A lower bound worked in full for HNP⁻, (4e, 3o)

The model geometry is Cs, with these bond lengths in Å: P–N 1.65; N–H 1.04. Angle: H–N–P 108°. H is the Coulomb Hamiltonian of 4 electrons in the 3 natural orbitals of a ¹A′ CASSCF/cc-pVDZ solution, with 10 inner orbitals (9 a′, 1 a″) kept full.

Orbitals (Cs labels; main atomic weights):
1 (a′): mainly s; P 3s 48%, N 2s 25%
2 (a″): π(P–N); N 2p 59%, P 3p 40%
3 (a″): π*(P–N); P 3p 58%, N 2p 41%

With E_pq = Σ_σ a†_pσ a_qσ, and leaving out the constant energy of the nuclei and inner orbitals, H = Σ h_pq E_pq + ½ Σ (pq|rs)(E_pq E_rs − δ_qr E_ps). The integrals below, rounded to whole millihartrees (mEh), define this finite model, whose lower bounds say nothing about the continuum. Those not related to them by permutation symmetry are zero.
h₁₁ = −1455, h₂₂ = −1258, h₃₃ = −1019, h₂₃ = 136
(11|11) = 401, (22|22) = 440, (33|33) = 424, (11|22) = 358, (11|33) = 377, (22|33) = 418
(12|12) = 33, (13|13) = 58, (23|23) = 137
(11|23) = −17, (12|13) = 3, (22|23) = −91, (23|33) = −65

Enclose its lowest singlet energy E by a trial state and a certificate short enough to check.

Energy bounds are rounded outwards (lower ones down, upper ones up), and floors on eigenvalues are rounded down. Gaps come from the printed energies.

The determinant Φ with occupations |220⟩ has E₀ = 2h₁₁ + 2h₂₂ + (11|11) + (22|22) + 4(11|22) − 2(12|12) = −3219. These orthogonal functions have its spin:
E₃₂²Φ/2, with coupling to Φ (23|23) = 137, lies −2h₂₂ + 2h₃₃ − (22|22) + (33|33) − 4(11|22) + 4(11|33) + 2(12|12) − 2(13|13) = 488 above it
E₃₁²Φ/2, with coupling to Φ (13|13) = 58, lies −2h₁₁ + 2h₃₃ − (11|11) + (33|33) − 4(11|22) + 4(22|33) + 2(12|12) − 2(23|23) = 927 above it
On Φ and these, H − E₀ has the lower triangle [0; 137, 488; 58, 33, 927]. The coefficients 1, −0.26, −0.05 give E ≤ −3219 − 40.8757/1.0701 ≤ −3257.19. Full CI, which is numerically exact, gives E ≤ −3257.204, so the correlation energy E₀ − E is 38.204 mEh.

On 4 electrons, H is a sum over pairs of K = (h + h′)/3 + v, where h and h′ act on the pair's two electrons and v is their repulsion. A singlet has on average 3 singlet and 3 triplet pairs. Each costs at least K's lowest eigenvalue for its spin (the D condition). The normalized pair 11 has 2×(−1455)/3 + 401 = −569.0, and 12 has (−1455 − 1258)/3 + 358 ± 33. Here are K's blocks, as rounded lower triangles, each with a floor on its eigenvalues that was proved by exact elimination.
Singlet 11, 22, 23, 33: [−569.0; 33.0, −398.7; 4.2, −64.6, −204.0; 58.0, 137.0, −27.8, −255.3] ≥ −580.5
Singlet 12, 13: [−513.3; 31.3, −389.7] ≥ −520.9
Triplet 12, 13: [−579.3; 25.3, −505.7] ≥ −587.3
Triplet 23: −478.0
So E ≥ −3×580.5 − 3×587.3 = −3503.4, a gap of 644% of the correlation energy.

Holes give the Q condition. The full shell has the Fock elements F₁₁ = −1455 + 401 + 2×358 − 33 + 2×377 − 58 = 325, F₂₂ = −1258 + 440 + 2×358 − 33 + 2×418 − 137 = 564, F₃₃ = −1019 + 424 + 2×377 − 58 + 2×418 − 137 = 800 and F₂₃ = −57, and the energy tr(h + F) = −2043. Its 2 holes have −F for h and the same repulsion, and form one singlet pair.
Singlet 11, 22, 23, 33: [−249.00; 33.00, −688.00; 4.24, −48.08, −809.00; 58.00, 137.00, −11.31, −1176.00] ≥ −1214.21
Singlet 12, 13: [−498.00; 43.00, −690.00] ≥ −699.20
So E ≥ −2043 − 1214.21 = −3257.21, which is exact but for rounding, since any state of one pair is allowed.